Bounds on the magnetization curve of the spin-1/2 Heisenberg antiferromagnet on the star lattice, J = (1/2, 1)

Spins 1/2 sit on the infinite star lattice (3.12²). Its 2D cell has six sites (A1 to A6), and A6(0,−1) is A6 shifted by (0,−1) cells. Each cell's nine bonds form two symmetry classes:
class 1, J₁ = 1/2: A1–A2, A1–A3, A2–A3, A4–A5, A4–A6, A5–A6 (making triangles)
class 2, J₂ = 1: A1–A6(0,−1), A2–A4, A3–A5(−1,0) (making dimers)
H = Σ J Sᵢ·Sⱼ − h Σ Sᶻᵢ counts each bond once, with ħ = 1. Bound the ground-state energy per site e at every h ≥ 0, and the field h* at which all spins become polarized.

Decimal bounds and ranges are rounded outwards (lower ends down, upper ends up). Gaps come from the rounded bounds.

Let c₁, c₂ be the mean of ⟨S·S⟩ over each class, and m that of ⟨Sᶻ⟩. Then e = (1/2)c₁ + (1/2)c₂ − hm. A piece with total spin T has Tᶻ ≤ T, so any rising line under its levels, plotted against T, is an operator inequality in Tᶻ. Averaged over the piece's symmetry copies, it holds for these means in any state. S₁, S₂, … are a piece's spins as listed, and a sum of spins shares its letter with its quantum number.

The bond A1–A2 has levels −3/4, 1/4 at T = 0, 1, so c₁ ≥ max[−3/4, 2m − 3/4].
The bond A1–A6(0,−1) likewise gives c₂ ≥ max[−3/4, 2m − 3/4].
(a) On the triangle {A1, A2, A3}, T = S₁+S₂+S₃ gives S₁·S₂ + S₁·S₃ + S₂·S₃ = (1/2)T(T+1) − 9/8. Its lowest level for each T is −3/4, 3/4 at T = 1/2, 3/2, and Tᶻ averages to 3m. So
  3c₁ ≥ max[−3/4, (9/2)m − 3/2].
(b) On the tailed triangle {A1, A6(0,−1), A2, A3}, K = S₃+S₄, L = S₂+K and T = S₁+L give 2S₁·L + S₃·S₄ = T(T+1) − L(L+1) + (1/2)K(K+1) − 3/2. Its lowest level for each T is −9/4, −9/4, 7/4 at T = 0, 1, 2, and Tᶻ averages to 4m. So
  5c₁ + 2c₂ ≥ max[−9/4, 16m − 25/4].

Minimizing e under these, with c₁ ≤ 1/4, c₂ ≤ 1/4 and |m| ≤ 1/2, gives a broken line:
h | optimal c₁, c₂ | optimal m | e ≥
0 to 3/5 | −3/20, −3/4 | 0 | −9/20
3/5 to 1 | −1/4, −1/2 | 1/8 | −3/8 − (1/8)h
1 to 7/4 | −1/4, −5/12 | 1/6 | −1/3 − (1/6)h
above 7/4 | 1/4, 1/4 | 1/2 | 1/4 − (1/2)h
As e is concave in h, and its slope is at least −1/2, only the corners need proof, each by a positive combination of the inequalities:
  h = 0: e = (3/10)c₂ + (1/10)(5c₁ + 2c₂) ≥ −9/40 − 9/40 = −9/20
  h = 3/5: e = (3/10)(c₂ − 2m) + (1/10)(5c₁ + 2c₂) ≥ −9/40 − 9/40 = −9/20
  h = 1: e = (1/2)(c₂ − 2m) + (1/2)c₁ ≥ −3/8 − 1/8 = −1/2
  h = 7/4: e = (1/2)(c₂ − 2m) + (1/4)(2c₁ − 3m) ≥ −3/8 − 1/4 = −5/8

Trial states give upper bounds. In the cone state the spins have azimuth 0° at A1, 120° at A2, 240° at A3, 300° at A4, 60° at A5, 180° at A6 in every cell, and one polar angle θ. So e ≤ −(3/16) sin²θ + (1/4) cos²θ − (1/2)h cos θ, which is least at cos θ = (4/7)h, up to 1.
State 1 has each class-2 bond at its lowest level with T = Tᶻ = 0: c₁ = 0, c₂ = −3/4 and m = 0, so e ≤ −3/8.
State 2 has all spins up: c₁ = 1/4, c₂ = 1/4 and m = 1/2, so e ≤ 1/4 − (1/2)h.

The pieces are added one at a time below. Gaps are relative to 0.375, the size of the trial energy at h = 0. The last column is what the inequalities allow once e is at most the trial energy, before that is rounded.
h | e ≥ from bonds | with (a) | with (b) | e ≤ | gap | m over its saturated value
0 | −0.750 | −0.500 | −0.450 | −0.375 (state 1) | 20% | ≤ 0.25
0.25 | −0.750 | −0.500 | −0.450 | −0.375 (state 1) | 20% | ≤ 0.34
0.5 | −0.750 | −0.500 | −0.450 | −0.375 (state 1) | 20% | ≤ 0.40
0.75 | −0.750 | −0.500 | −0.469 | −0.375 (state 1) | 25% | ≤ 0.50
1 | −0.750 | −0.500 | −0.500 | −0.375 (state 1) | 33% | ≤ 0.67
1.25 | −0.750 | −0.542 | −0.542 | −0.410 (cone) | 35% | ≤ 0.86
1.5 | −0.750 | −0.584 | −0.584 | −0.508 (cone) | 20% | 0.13 to 0.93

Above h = 7/4 the lower bound equals the polarized state's energy, so h* ≤ 7/4 = 1.75. The cone is lower than that state up to h = 7/4. So h* = 7/4 exactly.